Density-matrix bounds for HNSeH as the N–H1 bond stretches, (7e, 6o)

The model geometry is planar Cs, with these bond lengths in Å: N–Se 1.79; N–H1 1.03; Se–H2 1.48. Angles: H1–N–Se 103°, H2–Se–N 95°. Dihedral: H1–N–Se–H2 180°. From there N–H1 is set to r = 0.9, 1.03, 1.2, 1.5, 1.8, 2.1 and 2.6 Å, the pieces moving rigidly. At each point H is the Coulomb Hamiltonian of 7 electrons in the 6 natural orbitals of a ²A″ CASSCF/cc-pVDZ solution, with 18 inner orbitals (14 a′, 4 a″) kept full. This finite model is defined by its integrals in double precision, and its lower bounds say nothing about the continuum.

Orbitals at 1.03 Å (Cs labels; main atomic weights):
1 (a″): π(N–Se); Se 4p 83%, N 2p 17%
2 (a′): σ(N–H1); N 2p 57%, H1 1s 37%
3 (a′): σ(N–Se); N 2p 54%, Se 4p 43%
4 (a″): π*(N–Se); N 2p 82%, Se 4p 17%
5 (a′): σ*(N–Se); Se 4p 47%, N 2p 34%
6 (a′): σ*(N–H1); H1 1s 56%, N 2p 30%

E(r) is H's lowest doublet eigenvalue, in millihartree (mEh) from −2455.359 hartree. The correlation energy will mean its depth below Φ, the high-spin determinant of these orbitals with most weight in that state. How do the lower bounds hold up along this path, and what do they prove about its shape?

Energy bounds are rounded outwards (lower ones down, upper ones up). The gaps and percentages that follow come from the printed numbers.

⟨H⟩ is linear in the one- and two-electron density matrices (the moments), so its minimum under conditions that every state obeys is a lower bound, here certified in interval arithmetic. The minimizing moments are called the optimum. With annihilators a, occupations n = a†a and their total N, ⟨B†B⟩ ≥ 0 for any linear combination B of monomials aa (D), a†a† (Q) or a†a (G). For aaa (T1) or a†aa (T2), the three-electron terms cancel in ⟨B†B + BB†⟩ ≥ 0. With S_z = S = 1/2, the sum rules are ⟨X(N↑ − 4)⟩ = ⟨X(N↓ − 3)⟩ = ⟨XS₊⟩ = 0 for X = 1 or a†a.

Full CI gives the trial state Ψ (²A″), which is numerically exact, so the gaps below are the lower bounds' own slack.
r | natural occupations | weight of Φ | correlation energy | E ≤
0.9 Å | 1.99 1.98 1.96 1.01 0.04 0.02 | 0.96 | 56.3 | −41.826
1.03 Å | 1.99 1.98 1.96 1.01 0.04 0.02 | 0.96 | 61.4 | −61.688
1.2 Å | 1.99 1.96 1.96 1.01 0.05 0.04 | 0.95 | 69.4 | −49.783
1.5 Å | 1.99 1.95 1.89 1.01 0.11 0.05 | 0.91 | 87.9 | −3.537
1.8 Å | 1.98 1.95 1.76 1.01 0.24 0.05 | 0.84 | 114 | 34.183
2.1 Å | 1.99 1.95 1.55 1.01 0.45 0.05 | 0.71 | 149 | 55.055
2.6 Å | 1.99 1.95 1.25 1.01 0.75 0.05 | 0.51 | 209 | 66.312
At 2.6 Å, Φ is a poor reference. It may lie well above the Hartree–Fock determinant, which would make the relative gaps there look smaller.

Lower bounds, with each gap as a share of the correlation energy:
r | DQ | DQG | DQG+T1 | DQG+T1+T2
0.9 Å | −204.8 (289%) | −44.28 (4.4%) | −42.670 (1.5%) | −41.921 (0.17%)
1.03 Å | −248.6 (304%) | −64.38 (4.4%) | −62.638 (1.5%) | −61.836 (0.24%)
1.2 Å | −269 (316%) | −52.88 (4.5%) | −50.931 (1.7%) | −50.014 (0.33%)
1.5 Å | −267 (300%) | −7.76 (4.8%) | −5.160 (1.8%) | −3.893 (0.41%)
1.8 Å | −255 (254%) | 28.74 (4.8%) | 32.14 (1.8%) | 33.775 (0.36%)
2.1 Å | −256 (209%) | 49.23 (3.9%) | 52.97 (1.4%) | 54.700 (0.24%)
2.6 Å | −269 (160%) | 60.90 (2.6%) | 64.664 (0.79%) | 66.083 (0.11%)
mean seconds | 0.08 | 0.2 | 0.3 | 1.9

Next is the DQG optimum, uncertified. An eigenvalue is the least value of a condition's mean square over B with coefficients of norm 1 (– if above −10⁻⁵).
r | DQG gap | largest difference from Ψ's occupations | T1 eigenvalue | T2 eigenvalue | gap closed by T1
0.9 Å | 2.454 | 0.0040 | −0.0028 | −0.0037 | 66%
1.03 Å | 2.692 | 0.0043 | −0.0032 | −0.0047 | 65%
1.2 Å | 3.097 | 0.0043 | −0.0043 | −0.0064 | 63%
1.5 Å | 4.223 | 0.0082 | −0.0064 | −0.0099 | 62%
1.8 Å | 5.443 | 0.011 | −0.0083 | −0.013 | 62%
2.1 Å | 5.825 | 0.0087 | −0.011 | −0.015 | 64%
2.6 Å | 5.412 | 0.013 | −0.012 | −0.019 | 70%

At 1.03 Å, Ψ has the leading weights |222100⟩ 0.959, |220120⟩ 0.012, |121210⟩ 0.011 (digits are occupations of that point's natural orbitals, in order). The DQG optimum violates T1, for example on orbitals 2 [σ(N–H1)], 3 [σ(N–Se)], 5 [σ*(N–Se)] and 6 [σ*(N–H1)]. Take B₁ = a₆↓a₅↓a₂↑ and B₂ = a₅↓a₅↑a₃↓ (braces are anticommutators).
rounded mean of | Ψ | DQG
{B₁†, B₁} = n₂↑n₅↓n₆↓ + (1−n₂↑)(1−n₅↓)(1−n₆↓) = 1 − n₂↑ − n₅↓ − n₆↓ + n₂↑n₅↓ + n₂↑n₆↓ + n₅↓n₆↓ | 0.0020 | 0.0019
{B₂†, B₂} = n₃↓n₅↑n₅↓ + (1−n₃↓)(1−n₅↑)(1−n₅↓) | 0.0006 | 0.0001
{B₁†, B₂} = −[n₅↓ + (1−n₅↓)]a†₂↑a†₆↓a₅↑a₃↓ = −a†₂↑a†₆↓a₅↑a₃↓ | −0.0003 | −0.0022
In the last column the cross term's size exceeds the Cauchy–Schwarz limit √(0.0019×0.0001) = 0.0004. For B = B₁ + B₂, ⟨B†B + BB†⟩ = 0.0019 + 0.0001 − 2×0.0022 = −0.0024, against 0.0020 in Ψ. Alone, this 2×2 block gives E ≥ −64.32, closing 2.2% of the gap.

That optimum also violates T2, for example on orbitals 2 [σ(N–H1)], 3 [σ(N–Se)], 5 [σ*(N–Se)] and 6 [σ*(N–H1)]. Take B₁ = a†₂↑a₅↑a₂↓ and B₂ = a†₃↓a₆↓a₂↓.
rounded mean of | Ψ | DQG
{B₁†, B₁} = (1−n₂↑)n₂↓n₅↑ + n₂↑(1−n₂↓)(1−n₅↑) = n₂↑ − n₂↑n₂↓ − n₂↑n₅↑ + n₂↓n₅↑ | 0.0028 | 0.0012
{B₂†, B₂} = n₂↓(1−n₃↓)n₆↓ + (1−n₂↓)n₃↓(1−n₆↓) | 0.0016 | 0.0001
{B₁†, B₂} = −[n₂↓ + (1−n₂↓)]a†₃↓a†₅↑a₆↓a₂↑ = −a†₃↓a†₅↑a₆↓a₂↑ | −0.0003 | −0.0022
In the last column the cross term's size exceeds the Cauchy–Schwarz limit √(0.0012×0.0001) = 0.0003. For B = B₁ + B₂, ⟨B†B + BB†⟩ = 0.0012 + 0.0001 − 2×0.0022 = −0.0031, against 0.0038 in Ψ. Alone, this 2×2 block gives E ≥ −64.32, closing 2.2% of the gap.

At 2.1 Å, where the DQG gap is largest in mEh, Ψ has the leading weights |222100⟩ 0.708, |220120⟩ 0.176, |221110⟩ 0.080. The DQG optimum violates T1, for example on orbitals 2 [σ(N–Se)], 3 [σ(N–H1)], 5 [σ*(N–H1)] and 6 [σ*(N–Se)]. Take B₁ = a₆↓a₆↑a₃↓ and B₂ = a₆↓a₅↑a₂↓.
rounded mean of | Ψ | DQG
{B₁†, B₁} = n₃↓n₆↑n₆↓ + (1−n₃↓)(1−n₆↑)(1−n₆↓) = 1 − n₃↓ − n₆↑ − n₆↓ + n₃↓n₆↑ + n₃↓n₆↓ + n₆↑n₆↓ | 0.253 | 0.254
{B₂†, B₂} = n₂↓n₅↑n₆↓ + (1−n₂↓)(1−n₅↑)(1−n₆↓) | 0.004 | −0.002
{B₁†, B₂} = [n₆↓ + (1−n₆↓)]a†₃↓a†₆↑a₅↑a₂↓ = a†₃↓a†₆↑a₅↑a₂↓ | −0.026 | −0.033
The last column's −0.002 for B₂ is already impossible, and the cross term makes it worse. For B = B₁ + 5B₂, ⟨B†B + BB†⟩ = 0.254 − 25×0.002 − 10×0.033 = −0.126, against 0.093 in Ψ. Alone, this 2×2 block gives E ≥ 49.32, closing 1.5% of the gap.

That optimum also violates T2, for example on orbitals 2 [σ(N–Se)], 3 [σ(N–H1)] and 6 [σ*(N–Se)]. For B = a†₃↓a₆↓a₂↓, {B†, B} = n₂↓(1−n₃↓)n₆↓ + (1−n₂↓)n₃↓(1−n₆↓) = n₃↓ − n₂↓n₃↓ + n₂↓n₆↓ − n₃↓n₆↓ has the mean 0.004 in Ψ, but −0.003 in that optimum. Alone, this inequality gives E ≥ 49.27, closing 0.7% of the gap.

At 2.6 Å, Ψ has the leading weights |222100⟩ 0.510, |220120⟩ 0.268, |221110⟩ 0.188. The DQG optimum violates T2, for example on orbitals 2 [σ(N–Se)], 3 [σ(N–H1)], 5 [σ*(N–H1)] and 6 [σ*(N–Se)]. Take B₁ = a†₅↑a₆↓a₆↑ and B₂ = a†₃↓a₆↓a₂↓.
rounded mean of | Ψ | DQG
{B₁†, B₁} = (1−n₅↑)n₆↑n₆↓ + n₅↑(1−n₆↑)(1−n₆↓) = n₅↑ − n₅↑n₆↑ − n₅↑n₆↓ + n₆↑n₆↓ | 0.434 | 0.430
{B₂†, B₂} = n₂↓(1−n₃↓)n₆↓ + (1−n₂↓)n₃↓(1−n₆↓) | 0.004 | −0.002
{B₁†, B₂} = [n₆↓ + (1−n₆↓)]a†₃↓a†₆↑a₅↑a₂↓ = a†₃↓a†₆↑a₅↑a₂↓ | 0.035 | 0.045
The last column's −0.002 for B₂ is already impossible, and the cross term makes it worse. For B = B₁ − 6B₂, ⟨B†B + BB†⟩ = 0.430 − 36×0.002 − 12×0.045 = −0.182, against 0.158 in Ψ. Alone, this 2×2 block, the better of two tried, gives E ≥ 61.00, closing 1.8% of the gap.

One point's lower bound and another's upper bound enclose E(2.6 Å) − E(1.03 Å), which the trial energies put at 128.
conditions | at least | at most | width over that
DQG | 60.90 − (−61.688) = 122.588 | 66.312 − (−64.38) = 130.692 | 6.3%
DQG+T1 | 64.664 − (−61.688) = 126.352 | 66.312 − (−62.638) = 128.95 | 2.0%
DQG+T1+T2 | 66.083 − (−61.688) = 127.771 | 66.312 − (−61.836) = 128.148 | 0.29%
DQG proves that 1.03 Å is the lowest of these points in this orbital space, whereas DQ cannot rule out 0.9 Å, 1.2 Å, 1.5 Å, 1.8 Å, 2.1 Å or 2.6 Å.